Order of two Bloch levels at Z in a tetragonal lattice with space group P4̄2₁m

A particle in the infinite continuum has H = −∇² + V, with

V = 0.3 C₁ + 0.2 C₂ − 0.2 C₃ + 0.1 C₄
C₁ = cos z
C₂ = cos x cos y
C₃ = cos x sin z − cos y sin z
C₄ = sin 2x sin y − sin x sin 2y

The coordinates are the phases bᵢ·r of the cell's reciprocal basis, so ∇² = ∂x² + ∂y² + 1.5∂z², with energies in units of ħ²b₁²/2m. Reciprocal vectors G = (h, j, l) have integer entries, and |G|² = h² + j² + 1.5l².

At Bloch vector k = (0, 0, 1/2), sector A is even under (x, y, z) → (−y + π, −x + π, z), and odd under (−x + π, y + π, −z). Sector B is even under (−y + π, −x + π, z) and (−x + π, y + π, −z). Bound their lowest levels, E_A and E_B, and Δ = E_B − E_A.

Bounds are rounded outwards (lower ones down, upper ones up). Percentages and bounds on Δ come from the printed numbers.

Term by term V ≥ −(0.3×1 + 0.2×1 + 0.2×2 + 0.1×2) = −1.1, and subdividing the cell proves V ≥ v = −0.702.

Sector A has symmetrized waves of kinetic energy 0.375, 1.375, 2.375, …, of which 13 are needed.

function | kinetic energy t | mean square
f₁ = sin(z/2) | 0.375 | 1/2
f₂ = cos x cos(z/2) − cos y cos(z/2) | 1.375 | 1/2
f₃ = sin x sin y cos(z/2) | 2.375 | 1/8
f₄ = cos x cos y sin(z/2) | 2.375 | 1/8
f₅ = sin(3z/2) | 3.375 | 1/2
f₆ = cos 2x sin(z/2) + cos 2y sin(z/2) | 4.375 | 1/2
f₇ = cos x cos(3z/2) − cos y cos(3z/2) | 4.375 | 1/2
f₈ = cos 2x cos y cos(z/2) − cos x cos 2y cos(z/2) | 5.375 | 1/4
f₉ = sin 2x sin y sin(z/2) − sin x sin 2y sin(z/2) | 5.375 | 1/4
f₁₀ = cos x cos y sin(3z/2) | 5.375 | 1/8
f₁₁ = cos 2x sin(3z/2) + cos 2y sin(3z/2) | 7.375 | 1/2
f₁₂ = sin 2x sin 2y cos(z/2) | 8.375 | 1/8
f₁₃ = sin 3x sin y cos(z/2) + sin x sin 3y cos(z/2) | 10.375 | 1/4

C₁f₁ = −(1/2) f₁ + (1/2) f₅
C₂f₁ = f₄
C₃f₁ = (1/2) f₂ − (1/2) f₇
C₄f₁ = f₉
Vf₁ = −0.15 f₁ − 0.1 f₂ + 0.2 f₄ + 0.15 f₅ + 0.1 f₇ + 0.1 f₉
C₁f₂ = (1/2) f₂ + (1/2) f₇
C₂f₂ = −(1/2) f₂ + (1/2) f₈
C₃f₂ = (1/2) f₁ − f₄ + (1/2) f₅ + (1/4) f₆ − f₁₀ + (1/4) f₁₁
C₄f₂ = f₃ − f₁₂ + (1/2) f₁₃
Vf₂ = −0.1 f₁ + 0.05 f₂ + 0.1 f₃ + 0.2 f₄ − 0.1 f₅ − 0.05 f₆ + 0.15 f₇ + 0.1 f₈ + 0.2 f₁₀ − 0.05 f₁₁ − 0.1 f₁₂ + 0.05 f₁₃

So f₁ has energy θ = 0.375 − 0.15 = 0.225, and squared couplings (after normalization) w₂ = 0.1² = 0.01, w₄ = 0.2²/4 = 0.01, w₅ = 0.15² = 0.0225, w₇ = 0.1² = 0.01 and w₉ = 0.1²/2 = 0.005. Orthogonal to f₁ and f₂, H ≥ t + v ≥ 2.375 − 0.702 = 1.673. So E = 0.1959 is a lower bound if the Schur complement of H − E on f₁ and f₂ is nonnegative. Each other function lowers that by at most the product of its couplings over t + v − E, which leaves 1/2 × [[a, b], [b, c]], with
a = 0.0291 − 0.01/1.4771 − 0.0225/2.4771 − 0.01/3.4771 − 0.005/4.4771 ≥ 0.00925
c = 1.2291 − 0.0125/1.4771 − 0.01/2.4771 − 0.025/3.4771 − 0.015/4.4771 − 0.0025/6.4771 − 0.0025/7.4771 − 0.00125/9.4771 ≥ 1.2052
|b| = |−0.1 − 0.01/1.4771 + 0.015/2.4771 − 0.015/3.4771| ≤ 0.10503
As a > 0 and ac ≥ b², E_A ≥ 0.1959. From above, f₁ + u f₂ has energy (0.225 − 0.2 u + 1.425 u²)/(1 + u²), and u = 0.083 gives E_A ≤ 0.2168.

Sector B starts at t = 0.375, 1.375, 2.375, …, of which 13 are needed.

function | t | mean square
g₁ = cos(z/2) | 0.375 | 1/2
g₂ = cos x sin(z/2) − cos y sin(z/2) | 1.375 | 1/2
g₃ = cos x cos y cos(z/2) | 2.375 | 1/8
g₄ = sin x sin y sin(z/2) | 2.375 | 1/8
g₅ = cos(3z/2) | 3.375 | 1/2
g₆ = cos 2x cos(z/2) + cos 2y cos(z/2) | 4.375 | 1/2
g₇ = cos x sin(3z/2) − cos y sin(3z/2) | 4.375 | 1/2
g₈ = sin 2x sin y cos(z/2) − sin x sin 2y cos(z/2) | 5.375 | 1/4
g₉ = cos 2x cos y sin(z/2) − cos x cos 2y sin(z/2) | 5.375 | 1/4
g₁₀ = cos x cos y cos(3z/2) | 5.375 | 1/8
g₁₁ = cos 2x cos(3z/2) + cos 2y cos(3z/2) | 7.375 | 1/2
g₁₂ = sin 2x sin 2y sin(z/2) | 8.375 | 1/8
g₁₃ = sin 3x sin y sin(z/2) + sin x sin 3y sin(z/2) | 10.375 | 1/4

C₁g₁ = (1/2) g₁ + (1/2) g₅
C₂g₁ = g₃
C₃g₁ = (1/2) g₂ + (1/2) g₇
C₄g₁ = g₈
Vg₁ = 0.15 g₁ − 0.1 g₂ + 0.2 g₃ + 0.15 g₅ − 0.1 g₇ + 0.1 g₈
C₁g₂ = −(1/2) g₂ + (1/2) g₇
C₂g₂ = −(1/2) g₂ + (1/2) g₉
C₃g₂ = (1/2) g₁ − g₃ − (1/2) g₅ + (1/4) g₆ + g₁₀ − (1/4) g₁₁
C₄g₂ = g₄ − g₁₂ + (1/2) g₁₃
Vg₂ = −0.1 g₁ − 0.25 g₂ + 0.2 g₃ + 0.1 g₄ + 0.1 g₅ − 0.05 g₆ + 0.15 g₇ + 0.1 g₉ − 0.2 g₁₀ + 0.05 g₁₁ − 0.1 g₁₂ + 0.05 g₁₃

Here θ = 0.375 + 0.15 = 0.525, and w₂ = 0.1² = 0.01, w₃ = 0.2²/4 = 0.01, w₅ = 0.15² = 0.0225, w₇ = 0.1² = 0.01 and w₈ = 0.1²/2 = 0.005. Keeping g₁ and g₂, with E = 0.4821 below 2.375 − 0.702:
a = 0.0429 − 0.01/1.1909 − 0.0225/2.1909 − 0.01/3.1909 − 0.005/4.1909 ≥ 0.0199
c = 0.6429 − 0.0125/1.1909 − 0.01/2.1909 − 0.025/3.1909 − 0.015/4.1909 − 0.0025/6.1909 − 0.0025/7.1909 − 0.00125/9.1909 ≥ 0.61553
|b| = |−0.1 − 0.01/1.1909 − 0.015/2.1909 + 0.015/3.1909| ≤ 0.11055
As a > 0 and ac ≥ b², E_B ≥ 0.4821. From above, g₁ + u g₂ has energy (0.525 − 0.2 u + 1.125 u²)/(1 + u²), and u = 0.16 gives E_B ≤ 0.5088.

So far 0.2653 ≤ Δ ≤ 0.3129, which already puts A lower. Now let P project on a sector's n functions of least kinetic energy, listed above or not. Ritz's upper bound ignores the rest. Schur's lower bound keeps the couplings to them, but lowers V to −0.702 among them. Aronszajn's lowers W = V + 0.702 ≥ 0 to WP(PWP)⁻¹PW, and also bounds the second level, which Temple's inequality needs.

sector | n | Ritz (upper) | Schur | Aronszajn | Temple | (upper − best lower)/splitting | time
A | 1 | 0.225 | 0.184 | 0.187 | 0.106 | 13% | 3 ms
A | 4 | 0.211 | 0.197 | 0.198 | 0.177 | 4.5% | 2 ms
A | 11 | 0.200174 | 0.200142 | 0.200143 | 0.199960 | 0.011% | 3 ms
A | 25 | 0.2001463 | 0.2001450 | 0.2001450 | 0.2001336 | 0.00045% | 4 ms
B | 1 | 0.525 | 0.456 | 0.460 | 0.238 | 22% | 3 ms
B | 4 | 0.503 | 0.486 | 0.486 | 0.437 | 5.9% | 2 ms
B | 11 | 0.489819 | 0.489755 | 0.489756 | 0.489059 | 0.022% | 3 ms
B | 25 | 0.4897612 | 0.4897599 | 0.4897599 | 0.4897388 | 0.00045% | 3 ms

Hence 0.2896136 ≤ Δ ≤ 0.2896162, and A is lower. Among all the levels at this k (uncertified), E_A is band 1 and E_B is band 2.

First-order perturbation theory gives Δ = 0.3. Second order gives 0.225 − 0.01/1 − 0.01/2 − 0.0225/3 − 0.01/4 − 0.005/5 ≈ 0.1990 for A, which is provably too low, by about 0.40% of |Δ|. For B it gives 0.525 − 0.01/1 − 0.01/2 − 0.0225/3 − 0.01/4 − 0.005/5 ≈ 0.4990, which is provably too high, by about 3.2% of |Δ|.

Against E_B ≈ 0.48976005 (from a more precise calculation), at n = 11 the Ritz value, 0.48981840, is 0.00005835 too high and the Schur bound, 0.48975547, is 0.00000458 too low. The omitted part of the state has mean kinetic energy 8.6 and mean potential −0.13 (uncertified), where the bound assumes −0.702. Giving every omitted function the least of their kinetic energies, 7.375, makes the Schur bound 0.48974109, which multiplies its error by 4.1. Using the floor −1.1 instead makes the Schur bound 0.48975188, which multiplies its error by 1.8.